Closed-form bounds for a C₂₀H₁₄ hydrocarbon with four hexagons in the Hubbard model

The molecule is C₂₀H₁₄, with the SMILES C=C1C=CC2=C3C(=C(C4=CC=CC=C4)C=C2)C=CC=C13. Its 20 carbons, numbered in that order, have one π orbital each, and the 23 bonds are 1–2–…–14, 15–16, 17–18–19–20, 2–20, 5–16, 6–20, 7–17, 8–15 and 9–14. The Hamiltonian is H = −t Σ hᵢⱼ + U Σ nᵢ↑nᵢ↓, where hᵢⱼ = Σσ (c†ᵢσ cⱼσ + h.c.) hops along a bond. Here t = 1 and U = 6, so energies are in units of t.

We bracket E₀, the lowest energy of this finite lattice model with 20 π electrons, from the bond graph and its spectrum. Working figures are rounded, while bounds come from interval arithmetic.

Bounds are rounded outwards (lower ones down, upper ones up), and working figures to the nearest. Gaps and percentages come from the printed bounds.

The graph is bipartite, with the 10 atoms 1, 3, 5, 7, 9, 11, 13, 15, 18 and 20 on one sublattice and 10 on the other, so by Lieb's theorem the ground state has spin 0. Its adjacency matrix A has no zero eigenvalues, and the eigenvalues are ±x, where y = x² solves y¹⁰ − 23y⁹ + 220y⁸ − … + 36 = 0. So x = 2.52018, 2.16496, 1.81073, 1.73205, 1.35280, 1 (three times), 0.87464 and 0.29634. Dropping the repulsion gives E₀ ≥ −2Σx ≥ −27.504.

At half filling the repulsion equals 3Σ(nᵢ − 1)². Give each atom all of its repulsion and half of each hop. Its d neighbours act as one orbital with hopping √d/2, so that star's lowest energy is 1.5 − √(2.25 + d). With one of degree 1, 12 of degree 2 and seven of degree 3, E₀ ≥ −0.3028 − 12×0.5616 − 7×0.7913 = −12.5811.

Langer and Mattis's bound splits H − 30 by spin, into two copies of Tσ + 1.5Σsᵢ(nᵢσ − ½), where Tσ is one spin's hopping and sᵢ = 2nᵢ,−σ − 1 = ±1 is conserved. With s the diagonal matrix of those signs, each is at least −½tr√(A² + 2.25 − 1.5(As + sA)). Changing sign on one sublattice reverses only the last term, so by concavity it can be dropped:
E₀ ≥ 30 − tr√(A² + 2.25) ≈ 30 − 2(2.9328 + 2.6338 + 2.3513 + 2.2913 + 2.0199 + 3×1.8028 + 1.7364 + 1.5290) = −11.8058, and the certified bound is E₀ ≥ −11.806.

Counting closed walks avoids the eigenvalues. From tr A² = 46, Jensen's inequality gives E₀ ≥ 30 − 20√(23/10 + 2.25) ≥ −12.662. The graph has 23 bonds, 33 two-bond paths, 48 three-bond paths, seven three-armed stars and four 6-cycles, so tr A⁴ = 2×23 + 4×33 = 178 and tr A⁶ = 2×23 + 12×33 + 6×48 + 12×7 + 12×4 = 862. The Gauss rule with these moments of y = x² has nodes at the roots of 361y² − 2263y + 1992, 1.0592 and 5.2095, with weights 14.0207 and 5.9793. It can only overestimate √(y + 2.25), whose fourth derivative is negative, so E₀ ≥ −11.837, which recovers 96% of the 0.856 that Jensen lost.

For upper bounds, let the two spins fill the negative levels of −A with opposite staggered potentials ±Δ. At Δ = 2.6, with ω = √(x² + Δ²), each eigenvalue ±x contributes −x²/ω to the hopping energy and Δ/ω to the total staggered moment.

x | eigenvalues | ω | x²/ω | Δ/ω
2.52018 | 2 | 3.621 | 1.754 | 0.718
2.16496 | 2 | 3.383 | 1.385 | 0.769
1.81073 | 2 | 3.168 | 1.035 | 0.821
1.73205 | 2 | 3.124 | 0.960 | 0.832
1.35280 | 2 | 2.931 | 0.624 | 0.887
1.00000 | 6 | 2.786 | 0.359 | 0.933
0.87464 | 2 | 2.743 | 0.279 | 0.948
0.29634 | 2 | 2.617 | 0.034 | 0.994

The hopping energy is −14.296, and the moment per atom is m = 0.8768. Each atom's double occupancy is (1 − mᵢ²)/4, and uneven moments only lower the total, so this spin-density wave's repulsion is at most 30(1 − m²) ≈ 6.937, and E₀ ≤ −7.359. A self-consistent unrestricted determinant reaches −7.380, with |n↑ − n↓| = 0.95 (1), 0.89 (3, 4, 10, 11, 12, 13, 14, 15, 16, 17, 18, 19), 0.85 (6, 8) and 0.84 (2, 5, 7, 9, 20) on the atoms in brackets.

A product of singlets puts the six-electron ground state on the hexagons {5, 6, 7, 8, 15, 16} and {9, 10, 11, 12, 13, 14} (at most −2.6485 each) and the two-electron one on 1–2, 3–4, 17–18 and 19–20 (3 − √13 = −0.6056 each). The other seven bonds average to zero, so E₀ ≤ −7.719.

With the product of singlets, −11.806 ≤ E₀ ≤ −7.719, a gap of 53% of that state's binding energy from separate atoms. Redoing the closed-form constructions at other U, with Δ retuned (to 0, the free determinant, for U ≤ 1), gives:

U | E₀ ≥ | ≤ spin-density wave | ≤ product of singlets | gap to the best of these
0.5 | −25.162 | −25.003 | −21.612 | 0.64%
1 | −23.111 | −22.503 | −19.448 | 2.7%
2 | −19.716 | −17.504 | −15.763 | 13%
4 | −14.923 | −10.556 | −10.651 | 40%
8 | −9.672 | −5.615 | −5.984 | 62%
16 | −5.447 | −2.857 | −3.105 | 75%